Young-diagram inequalities for the SU(3) AB₃ chain

For each n ∈ ℤ, the sites aₙ, bₙ, cₙ and dₙ have three states (colours), P swaps two sites, and

H = Σₙ [P(aₙ, bₙ) + P(aₙ, cₙ) + P(aₙ, dₙ) + P(bₙ, aₙ₊₁) + P(cₙ, aₙ₊₁) + P(dₙ, aₙ₊₁)].

Bound the ground-state energy per cell, e, in exact rationals.

Bounds and percentage ranges are rounded outwards (lower ends down, upper ends up), but values after ≈ are rounded to the nearest. The gap and percentages come from the printed bounds.

Averaged over n, let x = ⟨P(aₙ, bₙ) + P(aₙ, cₙ) + P(aₙ, dₙ) + P(bₙ, aₙ₊₁) + P(cₙ, aₙ₊₁) + P(dₙ, aₙ₊₁)⟩/6, so that e = 6x. A block here is two groups of sites, with one coupling inside each and one between them. The sum P(A) of all swaps in a group equals Σ(column − row) over the boxes of its Young diagram, which has at most three rows and is written by row lengths. The swaps across are P(A; B) = P(A ∪ B) − P(A) − P(B), and α⊗β → γ gives the diagrams of A, B and A ∪ B. A block's lowest level, averaged over its images under the lattice's symmetries, is a linear inequality on the means, and a linear program combines these.

Single bonds give x ≥ −1, so e ≥ −6. Such blocks of three gain nothing in x alone.

Blocks of four sites:
- P(a₁, a₂; b₁, c₁) is least for [11]⊗[2] → [211], at −2 + 1 − 1 = −2, tied with [2]⊗[11] → [211] and [2]⊗[2] → [22], so x ≥ −1/2 (the last optimum had −1).
Then e = 6x ≥ −3. An optimal point is x = −1/2. Such blocks of five gain nothing in x alone.

Blocks of six sites:
- P(b₁, c₁, d₁, b₂, c₂; a₂) is least for [32]⊗[1] → [321], at 0 − 2 = −2, tied with [41]⊗[1] → [411], so x ≥ −2/5 (was −1/2).
Then e = 6x ≥ −12/5 = −2.4. An optimal point is x = −2/5.

All two-group blocks of up to six among seven consecutive sites (ordered a₁, b₁, c₁, d₁, a₂, …), with 7 unknowns, stay at −12/5.

From above, take products of antisymmetrized blocks. A swap is −1 inside one, and between blocks its mean is the chance of equal colours. Periods of 1, 2 and 3 cells were searched.
- Single sites, repeated every cell: give colour 1 to a₁ and colour 2 to b₁, c₁, d₁. Then x = 0, so e ≤ 0.
- Pairs, repeated every cell: antisymmetrize a₁b₁ in colours {1, 2}; give colour 3 to c₁, d₁. Then x = (−1 + 4×0 + 1/2)/6 = −1/12, so e ≤ −1/2 = −0.5.
- Up to three sites, repeated every cell: antisymmetrize a₁b₁c₁ in a singlet; give colour 1 to d₁. Then x = (−2×1 + 4×1/3)/6 = −1/9, so e ≤ −2/3 ≈ −0.6667.

Numerically, weighted clusters of 9 sites certify e ≥ −2.00001 (0.7 s for the best cluster tried), and a matrix-product state of bond dimension 16 certifies e ≤ −1.99999 (1 s). The gap between the rational bounds −12/5 and −2/3 is 1.73, about 43% of the best upper bound's depth below the infinite-temperature energy of 2. By the numerical bounds, the rational lower bound's own error is 23 to 24% of that gap.

The matrix-product state has x = −0.333 (uncertified).